Seven quantum particles joined as a network of 10 bonds: bounds from springs

Seven distinguishable particles of mass 1 move in the three-dimensional continuum at zero total momentum. They are bonded along 12, 16, 17, 23, 27, 34, 35, 45, 56, 67, and H = Σpᵢ²/2mᵢ + Σ_bonds v(r), with ħ = 1. Bound the ground-state energy E for v = ln r and v = r³.

Bounds are rounded outwards (lower ones down, upper ones up), and the constants in their formulas in the safe direction; error margins can move even an exact value by one in its last digit. Percentages come from the printed numbers.

If the kinetic energy is at least Σap², with each p conjugate to its bond, then E is at least the sum of the lowest levels e(a) of ap² + v. The naive split divides each particle's 1/2m equally among its bonds. Any springs kr²/2 on the bonds give a split that wastes nothing: if their ground state has ⟨r²⟩ = (3/2)D on a bond, then a = kD²/2 and p = Σₗ⟨rₗ·r⟩pₗ/⟨r²⟩ (optimized Hall–Post). In the tables D, a and e are rounded down in turn, and sums count each bond of a row. For k = 1 the normal modes' z = ω² solve (z − 4)(z² − 7z + 11)(z³ − 9z² + 23z − 14) = 0, and are 0.885, 2.38, 3.25, 4, 4.62, 4.86, so Σω = ΣD ≈ 10.64.
bonds | naive a | D | a
12, 16, 27, 67 | 1/6 + 1/6 = 1/3 | 1.036421 | 0.537084
17 | 1/6 + 1/6 = 1/3 | 0.999999 | 0.499999
23, 56 | 1/6 + 1/6 = 1/3 | 1.125336 | 0.633190
34, 45 | 1/6 + 1/4 = 5/12 | 1.106888 | 0.612600
35 | 1/6 + 1/6 = 1/3 | 1.031618 | 0.532117

For v = ln r, scaling gives e(a) ≥ 1.04433 + (ln a)/2. The best springs obey k ∝ 1/D, solved by iteration (0.06 s) and rounded.
bond | naive e | e at k = 1 | tuned k | D | a | e
12 (×4) | 0.4950 | 0.73352 | 0.95 | 1.06608 | 0.53985 | 0.73609
17 | 0.4950 | 0.69775 | 1 | 1.01273 | 0.51281 | 0.71040
23 (×2) | 0.4950 | 0.81583 | 0.83 | 1.21666 | 0.61430 | 0.80069
34 (×2) | 0.6065 | 0.79930 | 0.85 | 1.19396 | 0.60585 | 0.79376
35 | 0.4950 | 0.72888 | 0.93 | 1.09161 | 0.55409 | 0.74911
Summing over bonds gives E ≥ 5.1730 (naive), 7.59097 (k = 1) and 7.59277 (tuned k). Parabolas α + 0.433 kr²/2 that touch v lie above it, so envelope theory gives Σα + (3/2)Σω ≤ −0.3271 + 15.1927 × √0.433, and E ≤ 9.6702. A Gaussian with variances sD has ⟨H⟩ ≤ 3.7982/s + 5 ln s + 4.1998, so E ≤ 7.8253 at s = 0.76. Write it as exp(−ρ²/4s). Any function of this hyperradius ρ sees at most −0.84405∇² + 10 ln ρ − 9.9691 in 18 dimensions, the operator that reproduces those terms, so E ≤ 7.7793.
Thus 7.59277 ≤ E ≤ 7.7793. Relative to ⟨T⟩ = 5, the three splits fall short by 52%, 3.8% and 3.7%, and the envelope misses by 38%. Tuning the springs closes under 1% of the gap left at k = 1.

For v = r³, scaling gives e(a) ≥ 3.45056 a^(3/5). The best springs obey k ∝ √D, solved by iteration (0.06 s) and rounded.
bond | naive e | e at k = 1 | tuned k | D | a | e
12 (×4) | 1.784 | 2.37637 | 0.97 | 1.052329 | 0.537087 | 2.37638
17 | 1.784 | 2.27651 | 0.95 | 1.020620 | 0.494790 | 2.26225
23 (×2) | 1.784 | 2.62307 | 1 | 1.129838 | 0.638266 | 2.63566
34 (×2) | 2.040 | 2.57155 | 0.99 | 1.114404 | 0.614738 | 2.57693
35 | 1.784 | 2.36316 | 0.96 | 1.044939 | 0.524110 | 2.34176
Summing over bonds gives E ≥ 18.352 (naive), 24.53439 (k = 1) and 24.53471 (tuned k). Parabolas α + 2.97 kr²/2 that touch v lie below it, so envelope theory gives Σα + (3/2)Σω ≥ −4.529 + 15.782 × √2.97, and E ≥ 22.669. A Gaussian with variances sD has ⟨H⟩ ≤ 3.9458/s + 71.313 s^(3/2), so E ≤ 24.617 at s = 0.267. Functions of its hyperradius see at most −0.87685∇² + 0.89704 ρ³ in 18 dimensions, so E ≤ 24.597.
Thus 24.53471 ≤ E ≤ 24.597. Relative to the best upper bound, the three splits fall short by 25%, 0.25% and 0.25%, and the envelope misses by 7.8%. Tuning the springs closes under 1% of the gap left at k = 1.